A correlation in the Ising ferromagnet on the prismatic pentagonal lattice with two types of bond

The infinite prismatic pentagonal lattice has sites A, B and C in each cell (x,y). With a bare letter meaning cell 0, the bonds of type 1 are the translates of A–C(0,−1), B–C and C–C(1,0); those of type 2 are the translates of A–B and A–B(−1,0). Each site has a spin + or −, and δᵢⱼ is 1 for equal spins and 0 otherwise. The Boltzmann weight has a factor (5/3)^δᵢⱼ for each bond of type 1 and (5/2)^δᵢⱼ for each bond of type 2. Up to a shift of the energy's zero, that is H = −ΣJσᵢσⱼ with βJ₁ = 0.255 and βJ₂ = 0.458. Bound ⟨δᵢⱼ⟩ on sites A and B(−1,0), averaged over the lattice's symmetries, in any periodic Gibbs state.

Bounds are rounded outwards (lower ones down, upper ones up), and the gaps between them come from the printed numbers.

Averaging over lattice symmetries and reversing all spins keeps a state Gibbs. In a Gibbs state any finite set of free sites has Boltzmann probabilities given its boundary (the Dobrushin–Lanford–Ruelle equations), but the boundary's distribution is unknown. So any quantity's average lies between its least and greatest conditional mean, and terms that average to zero by symmetry may be added to it first. The tables give these conditional means, with one boundary state for each distinct row of means, and in each ⟨X⟩ is the wanted average.

Let site 0 = A be free, with the boundary 1 = C(0,−1), 2 = B, 3 = B(−1,0). Take X = (δ₀₂ + δ₀₃)/2.
boundary | odds +:− | X
+++ | 125:12 | 125/137
++− | 5:3 | 1/2
+−− | 4:15 | 15/19
X is least at ++−, so ⟨X⟩ ≥ 1/2. X is greatest at +++, so ⟨X⟩ ≤ 125/137.

Let sites 0 = B(−1,0) and 1 = A be free, with the boundary 2 = C(−1,0), 3 = A(−1,0), 4 = C(0,−1), 5 = B. Take X = δ₀₁ and Y = (δ₀₃ + δ₁₅)/2. By symmetry ⟨X⟩ = ⟨Y⟩.
boundary | odds ++:+−:−+:−− | X | Y | X − (8/15)(X − Y) | X + (5/6)(X − Y)
++++ | 625:60:60:36 | 661/781 | 685/781 | 0.863 | 641/781
+++− | 125:75:12:45 | 170/257 | 160/257 | 0.641 | 0.694
++−+ | 375:100:36:60 | 435/571 | 443/571 | 0.769 | 0.750
++−− | 375:625:36:375 | 0.5315 | 0.7087 | 0.626 | 0.384
+−+− | 20:12:12:45 | 65/89 | 57/89 | 0.682 | 0.805
+−−+ | 15:4:9:15 | 30/43 | 24/43 | 134/215 | 0.814
X − (8/15)(X − Y) is least at +−−+, so ⟨X⟩ ≥ 134/215. X + (5/6)(X − Y) is greatest at ++++, so ⟨X⟩ ≤ 641/781.

Let sites 0 = A, 1 = B and 2 = A(1,0) be free, with the boundary 3 = C(0,−1), 4 = B(−1,0), 5 = C, 6 = C(1,−1), 7 = B(1,0). Take X = (δ₀₁ + δ₁₂)/2 and Y = (δ₀₄ + δ₂₇)/2. By symmetry ⟨X⟩ = ⟨Y⟩.
boundary | X | Y | X − (2/9)(X − Y) | X + (2/3)(X − Y)
+++++ | 0.821133 | 0.863594 | 0.831 | 0.79283
++++− | 277/388 | 257/388 | 0.702 | 0.748
+++−+ | 0.771 | 0.771 | 0.771 | 0.771
+++−− | 0.6437 | 0.7687 | 0.671 | 0.560
++−++ | 0.7177 | 0.8083 | 0.738 | 0.657
++−+− | 0.669 | 0.678 | 0.671 | 0.663
++−−+ | 0.693 | 0.693 | 0.693 | 0.693
+−++− | 0.70038 | 0.56496 | 0.67029 | 0.791
+−+−+ | 215/304 | 177/304 | 0.679 | 0.791
+−−+− | 0.7404 | 0.6658 | 0.724 | 0.790
X − (2/9)(X − Y) is least at +−++−, so ⟨X⟩ ≥ 0.6702. X + (2/3)(X − Y) is greatest at +++++, so ⟨X⟩ ≤ 0.7929.

Using every such identity gives a linear program for the boundary states' probabilities. Each row below adds one set of free sites, which replaces any that it contains. Gaps are relative to |⟨δᵢⱼ⟩ − 1/2|, the distance from random states, which is 0.224 at the last row's midpoint.
region added | unknowns | ⟨δᵢⱼ⟩ ≥ | ⟨δᵢⱼ⟩ ≤ | gap | time
each single site | 8 | 0.500 | 0.908 | 182% | 0.01 s
B(−1,0), A | 11 | 0.624 | 0.818 | 87% | <0.01 s
C(0,−1), A | 16 | 0.627 | 0.818 | 85% | 0.01 s
C, C(1,0) | 30 | 0.628 | 0.817 | 84% | 0.02 s
A, B, A(1,0) | 34 | 0.673 | 0.780 | 48% | 0.02 s
B(−1,0), C(−1,0), A | 56 | 0.677 | 0.766 | 40% | 0.03 s
B(−1,0), A, B, A(1,0) | 66 | 0.692 | 0.756 | 29% | 0.04 s
A, B, A(1,0), B(1,0), A(2,0) | 82 | 0.699 | 0.751 | 23% | 0.05 s
C(1,−1), A, B, A(1,0), B(1,0), A(2,0) | 50 | 0.702 | 0.751 | 22% | 0.03 s
B(−1,0), A, B, C, A(1,0), B(1,0), A(2,0) | 142 | 0.708 | 0.739 | 14% | 0.3 s

In row 10, the range is [0.664, 0.774] from one region and its own symmetries alone, the same with identities between single sites and [0.707, 0.740] with those between pairs. With the weight (5/3)^(δᵢⱼ) changed to w^(δᵢⱼ), row 10 gives [0.711, 0.718] at w = 6/5, [0.711, 0.721] at w = 4/3, [0.693, 0.813] at w = 5/2 and [0.656, 0.897] at w = 4.